Two strictly correlated electrons in a dome-shaped cloud with a Gaussian core

In continuous three-dimensional space, two electrons have a density ρ that is the sum of a part ∝ exp(−r²), holding 0.5, and a part ∝ √(1 − r²/100) for r < 10, holding 1.5. Pairs at distance d repel with w = exp(−d/2)/d. V is the least mean repulsion of any plan, a joint distribution of the two positions with density ρ.

Bounds on the repulsion are rounded outwards (lower ones down, upper ones up). Gaps come from the printed numbers.

The distance is at most r₁ + r₂, with equality on opposite sides of the centre. Its mean is therefore at most ∫rρ ≈ 0.5·1.128 + 1.5·6.791 ≈ 10.75, and as w is falling and convex, V ≥ w(∫rρ) ≥ 0.000430. Convexity also makes it best to match small radii with large ones, since swapping partners brings two distances closer together whenever one pair has both larger radii. With N(r) the mean number within r, the optimal plan has N(r₁) = t and N(r₂) = 2 − t, for t uniform in (0, 1). The two radii meet at r = 6.06.

To bound its energy, cut t into K equal slices. Since w is convex, a pair's mean repulsion in a slice is at least w at its mean distance (Jensen), and at most the chord of w there, drawn across all distances that the positions' ranges allow (w at the least, if they are unbounded). For K = 5, with the chords from unrounded radii:
t | inner radius | outer radius | mean distance | repulsion ≥ | ≤
0 to 0.2 | 0 to 0.961 | 8.99 to ∞ | 0.6748 + 9.413 | 0.000639 | 0.001239
0.2 to 0.4 | 0.961 to 1.49 | 8.29 to 8.99 | 1.21 + 8.64 | 0.000737 | 0.000791
0.4 to 0.6 | 1.49 to 3.44 | 7.61 to 8.29 | 2.221 + 7.952 | 0.000607 | 0.000787
0.6 to 0.8 | 3.44 to 5.04 | 6.88 to 7.61 | 4.3294 + 7.2512 | 0.000263 | 0.000332
0.8 to 1 | 5.04 to 6.06 | 6.06 to 6.88 | 5.58 + 6.48 | 0.000199 | 0.000231

Averaging over the slices, with the last upper bound standing for V in gap/V:
K | V ≥ | V ≤ | gap/V | time
1 | 0.000430 | 0.007960 | 1524% | <0.01 s
2 | 0.000482 | 0.001648 | 236% | <0.01 s
5 | 0.0004890 | 0.0006760 | 38% | 0.01 s
20 | 0.0004936 | 0.0005104 | 3.4% | 0.05 s
100 | 0.00049393 | 0.00049526 | 0.27% | 0.2 s
500 | 0.000493944 | 0.000494072 | 0.026% | 1 s

The dual certificate is the Kantorovich potential u, with u′(r) = w′(r + f), where f is the partner's radius, and u(∞) = 0. Then u(r₁) + u(r₂) − w(d) is greatest on the plan, where it equals 0.003471, so V = ∫ρu − 0.003471. Uncertified values:
r | N(r) | f | w(r + f) | u(r) | u(f)
0.3 | 0.010 | 9.877 | 0.000606 | 0.003358 | 0.000720
0.54 | 0.050 | 9.622 | 0.000611 | 0.003271 | 0.000812
0.84 | 0.150 | 9.184 | 0.000664 | 0.003157 | 0.000979
1.2 | 0.299 | 8.64 | 0.000742 | 0.003004 | 0.001209
1.7 | 0.451 | 8.12 | 0.000751 | 0.002776 | 0.001446
3.4 | 0.597 | 7.62 | 0.000367 | 0.002218 | 0.001621
4.7 | 0.746 | 7.09 | 0.000234 | 0.001996 | 0.001710
5.6 | 0.902 | 6.48 | 0.000197 | 0.001884 | 0.001785
6.3 | 1.054 | 5.81 | 0.000194 | 0.001805 | 0.001860
7.3 | 1.313 | 4.271 | 0.000265 | 0.001679 | 0.002058
8.3 | 1.602 | 1.485 | 0.000767 | 0.001364 | 0.002874
9.2 | 1.854 | 0.830 | 0.000662 | 0.000972 | 0.003161